Weighted clusters for the mixed-spin (1, 1/2) XXZ model on the two-sublattice body-centred cubic lattice, Δ = 3

Spins 1 (A sites) and 1/2 (B sites) sit on the infinite body-centred cubic lattice. Its 3D cell has two sites (A, B), and B(−1,0,0) is B shifted by (−1,0,0) cells. Each cell's eight bonds are equivalent, with J = 1: A–B, A–B(−1,0,0), A–B(0,−1,0), A–B(0,0,−1), A–B(−1,−1,0), A–B(−1,0,−1), A–B(0,−1,−1), A–B(−1,−1,−1).
H = Σ J (SˣᵢSˣⱼ + SʸᵢSʸⱼ + Δ SᶻᵢSᶻⱼ) counts each bond once, with Δ = 3 and ħ = 1. Bound the ground-state energy per site, e.

Bounds are rounded outwards (lower ones down, upper ones up), and the levels in the term-by-term sum down; a tiny safety margin can shift even round values. Gaps and percentages come from the printed numbers.

Let t be the mean of ⟨SˣSˣ + SʸSʸ⟩ over the bonds and z that of ⟨SᶻSᶻ⟩ over the bonds. Then e = 4t + 12z. One bond splits by its total Sᶻ, with levels −0.75 ± √1.0625, 1.5. Term by term, e ≥ −4 × 1.7808 = −7.1232.

Any state bounds e from above. These repeat a unit along the given cell vectors, perhaps with commuting or disjoint gates on top, so that interval arithmetic can evaluate them on the infinite lattice.
optimized unit | repeated by | e ≤
two unentangled spins | (1,0,0) (0,1,0) (0,0,1) | −6 + 10⁻⁶
two spins with 8 commuting gates exp(−iθSᶻSᶻ), one a bond, in local axes | (1,0,0) (0,1,0) (0,0,1) | −6.0602
one 12-site cluster | (1,1,−1) (1,0,2) (1,−1,−1) | −6.0278
one 12-site cluster joined by one 4-site, two 3-site and one 2-site gate | (1,1,−1) (1,0,2) (1,−1,−1) | −6.0383

For Anderson's cluster bound, spread one cell's total couplings, 8 for t and 24 for z, over the matching terms in a cluster, to make an operator W. Averaged over its symmetry copies, ⟨W⟩ = 2e in the ground state, so e ≥ λ/2 for its lowest eigenvalue λ. The weights can be tuned, and other terms added with weights that cancel over equivalent places, since neither changes that average. These are six of 47 clusters tried with tuned weights, each the best trade-off of bound and simplicity in its size range, except V, picked as a weaker contrast:
I, a square: A, B, A(1,0,0), B(0,−1,−1)
II, B with four of its eight neighbours: B, A, A(1,1,0), A(1,0,1), A(0,1,1)
III, B with five of its eight neighbours: B, A, A(1,1,1), A(1,0,0), A(0,1,0), A(0,0,1)
IV, B with five of its eight neighbours and three further sites: B, A, A(1,1,1), A(1,0,0), A(0,1,0), A(0,0,1), B(−1,0,0), B(0,−1,0), B(0,0,−1)
V, A with its eight neighbours: A, B, B(−1,0,0), B(0,−1,0), B(0,0,−1), B(−1,−1,0), B(−1,0,−1), B(0,−1,−1), B(−1,−1,−1)
VI, A with its eight neighbours and three further sites: A, B(−1,−1,−1), B, B(−1,−1,0), B(−1,0,−1), B(0,−1,−1), B(−1,0,0), B(0,−1,0), B(0,0,−1), A(−1,0,0), A(0,−1,0), A(0,0,−1)

The table has certified lower bounds on e, with the number of free weights in brackets. The gap is from a row's best bound to the best trial state's energy, relative to that energy's magnitude, 6.0602.
cluster | sites | bonds | equal weights | tuned weights | added one- and two-site terms | added three-site terms | gap | seconds
I | 4 | 4 | −6.3409 | none free | none free | none free | 4.6% | <0.1
II | 5 | 4 | −6.1872 | none free | none free | none free | 2.1% | 0.2
III | 6 | 5 | −6.1462 | −6.1462 (4) | −6.1462 (9) | −6.1462 (22) | 1.4% | 0.3
IV | 9 | 14 | −6.1634 | −6.1138 (8) | −6.1134 (15) | −6.1134 (46) | 0.88% | 4
V | 9 | 8 | −6.1674 | none free | none free | none free | 1.8% | 0.6
VI | 12 | 20 | −6.1555 | −6.0986 (12) | −6.0985 (29) | not run | 0.63% | 17
On VI, tuned weights close 60% of the gap from −6.1555 and added one- and two-site terms 0.10%. The 6 sites of III beat the 9 of V by 0.0212.

Number the sites of IV from 1 to 9. Each row's terms share its weight evenly.
for | terms | equal weight | mean in a ground state of that W | tuned weight
t | 1–2 | 4/7 | −0.058 | 1.1
t | 1–3 | 4/7 | −0.073 | 1.4
t | 1–4, 1–5, 1–6 | 12/7 | −0.062 | 3.6
t | 2–7, 2–8, 2–9 | 12/7 | −0.086 | 1.4
t | 4–8, 4–9, 5–7, 5–9, 6–7, 6–8 | 24/7 | −0.096 | 0.5
z | 1–2 | 12/7 | −0.485 | 14.4
z | 1–3 | 12/7 | −0.491 | 0.4
z | 1–4, 1–5, 1–6 | 36/7 | −0.486 | 9.1
z | 2–7, 2–8, 2–9 | 36/7 | −0.484 | 7.9
z | 4–8, 4–9, 5–7, 5–9, 6–7, 6–8 | 72/7 | −0.486 | −7.8
Equal weights let t be −0.096 on 4–8 but −0.058 on the equivalent 1–2. Tuning gives these two terms the weights 0.083 and 1.1, and both means become −0.058 in a mixture of the tuned W's lowest states. For total Sᶻ = 3, 4, 5, 6, 7, W's lowest levels are −12.2277, −12.2295, −12.2296, −12.0784, 12.0000, and no other sector goes below the least of them. With these rounded weights, interval Cholesky factorization proves W ≥ −12.2297, so e ≥ −6.1149. The table's −6.1138 comes from a separate certificate, with the weights tuned to seven decimals.

The best lower bound is the table's entry for VI with added one- and two-site terms, whose certificate isn't printed. So −6.0985 ≤ e ≤ −6.0602, which is 0.0602 to 0.0985 below the unentangled state's −6. Quantum Monte Carlo on 1024 sites at temperature 1/20 gives an uncertified −6.0600 ± 0.0008, which is 0.0002 above the upper bound, but within its error of it.
uncertified mean | optimum of cluster VI | best trial state | difference × coefficient in e
t | −0.0509 | −0.0300 | 0.0836
z | −0.4912 | −0.4950 | −0.0456
The last column adds up to 0.0380, which differs from cluster VI's gap of 0.0383 owing to rounding.

Retuning cluster IV, without added terms, at other values of Δ gives these bounds, beside its uncertified means:
Δ | e ≥ | t | z
0 | −2.1726 | −0.54 | −0.05
1 | −2.4001 | −0.53 | −0.07
2 | −4.1757 | −0.09 | −0.48
4 | −8.0845 | −0.04 | −0.49
5 | −10.0673 | −0.03 | −0.50
7 | −14.0479 | −0.02 | −0.50
Used as a trial state at another Δ, the original ground state has energy e + (4z)(Δ − 3), which can't be below that row's bound. Since e ≤ −6.0602, Δ = 2 gives z ≤ (−4.1757 + 6.0602)/(−4) ≤ −0.471.